Free energy of the four-state Potts antiferromagnet on the square lattice

The infinite square lattice has a site at each integer (x,y). Bonds join sites that differ by (1,0) or (0,1). Each site has one of the colours a, b, c, d, and δᵢⱼ is 1 for equal colours and 0 otherwise. The Boltzmann weight has a factor (1/6)^δᵢⱼ for each bond. Z sums these weights on a box of N sites with free boundaries. Bound p = lim (ln Z)/N, which is −βf per site.

Bounds are rounded outwards (lower ones down, upper ones up). Gaps and percentages come from the printed numbers.

Label sublattices by x + y mod 2, and give the states a, b, c, d independent probabilities (1/54, 13/27, 1/54, 13/27) on sublattice 0; (13/27, 1/54, 13/27, 1/54) on sublattice 1. By Gibbs–Bogoliubov, p is at least any state's entropy plus its mean log weight, here 0.85156 + 0.07133 ln(1/6), so p ≥ 0.7237.

Order the sites by y, then x, and write the weight as a product of one factor W per site, which depends on that site and on a few earlier ones, its shield. Summing over the last site turns its W into a number R(shield), and so on backwards, so each site multiplies Z by between min R and max R. Moving a positive factor from some sites in one W to their translates in another leaves p unchanged, and can make R more even. Site 0 is the origin, and its shield is the first k of 1, 2, … = (−1,0), (0,−1), (1,−1), (2,−1), (3,−1), (−2,0), (4,−1), (−3,0). Shield states are listed up to permuting the colours.

With nothing moved, only the sites that interact with site 0 matter.
W = (1/6)^(δ₀₁ + δ₀₂), so R(aa) = 1/36 + 3 = 109/36, R(ab) = 2×1/6 + 2 = 7/3.
Hence 7/3 ≤ e^p ≤ 109/36, and 0.847 ≤ p ≤ 1.108.

At k = 3, move factors from 1,2 to 0,3.
W = (1/6)^(δ₀₁ + δ₀₂) · (14/11)^(δ₀₃ − δ₁₂), so R(aaa) = 1/36 + 3×11/14 = 601/252, R(aab) = 11/504 + 1 + 2×11/14 = 1307/504, R(aba) = R(abb) = 7/33 + 1/6 + 2 = 157/66, R(abc) = 2×1/6 + 14/11 + 1 = 86/33.
Hence 157/66 ≤ e^p ≤ 86/33, and 0.866 ≤ p ≤ 0.958.

At k = 4, move factors from 1,2 to 0,3; 1,3 to 0,4 and 2,3 to 1,0.
W = (1/6)^(δ₀₁ + δ₀₂) · (25/19)^(δ₀₃ − δ₁₂) · (14/15)^(δ₀₄ − δ₁₃) · (29/31)^(δ₀₁ − δ₂₃), so R(aaaa) = 0.0278 + 3×0.8704 = 2.639, R(aaab) = 2.583, R(aaba) = 2.538, R(aabb) = 2.473, R(aabc) = 2.489, R(abaa) = 2.527, R(abab) = 2.529, R(abac) = 2.470, R(abba) = 2.528, R(abbb) = 2.523, R(abbc) = 0.167 + 0.234 + 0.998 + 1.069 = 2.468, R(abca) = 2.628, R(abcb) = 2.627, R(abcc) = 2.551, R(abcd) = 2.572.
Hence, rounding outwards, 2.467 ≤ e^p ≤ 2.640, and 0.903 ≤ p ≤ 0.971.

Next, arbitrary moved factors are optimized for each side separately, the lower one by a local search. The upper bound is then the Markov entropy decomposition, which replaces the entropy per site by that of a site given its shield. Gaps are relative to Δ = p − 0.4904, the gain over uniformly random states, which is 0.444 at the midpoint of the best bounds.
k | shield states | p ≥ | p ≤ | gap/Δ | time
2 | 2 | 0.847 | 1.108 | 59% | 0.08 s
3 | 5 | 0.866 | 0.953 | 20% | 0.09 s
4 | 15 | 0.919 | 0.950 | 7.0% | 0.1 s
5 | 51 | 0.921 | 0.949 | 6.3% | 0.1 s
6 | 187 | 0.9291 | 0.9381 | 2.0% | 0.2 s
7 | 715 | 0.9297 | 0.9373 | 1.7% | 0.4 s
8 | 2,795 | 0.9327 | 0.9356 | 0.65% | 3 s

Adding (1,−1) at k = 3 divides the gap by 3.0, while adding (3,−1) at k = 5 removes 9.7% of it. The Bethe approximation, 0.9191, lies 3.1% of Δ below the best lower bound. At k = 6, the upper bound is 1.108 with nothing moved, no better with one-site factors, 0.9442 with pairs, 0.9384 with triples and 0.9381 with four-site factors, as with all factors.

The local distribution that attains the k = 8 upper bound has, uncertified, ⟨δᵢⱼ⟩ = 0.044, against 0.036 in the product state. With the weight (1/6)^(δᵢⱼ) changed to w^(δᵢⱼ), the bounds on p are these.
w | product state ≥ | k = 6 ≥ | k = 6 ≤
1/20 | 0.695 | 0.859 | 0.883
1/10 | 0.703 | 0.890 | 0.906
1/8 | 0.709 | 0.904 | 0.918
1/6 | 0.723 | 0.9291 | 0.9381
1/5 | 0.738 | 0.9484 | 0.9553
1/4 | 0.768 | 0.9774 | 0.9819
2/5 | 0.928 | 1.0636 | 1.0648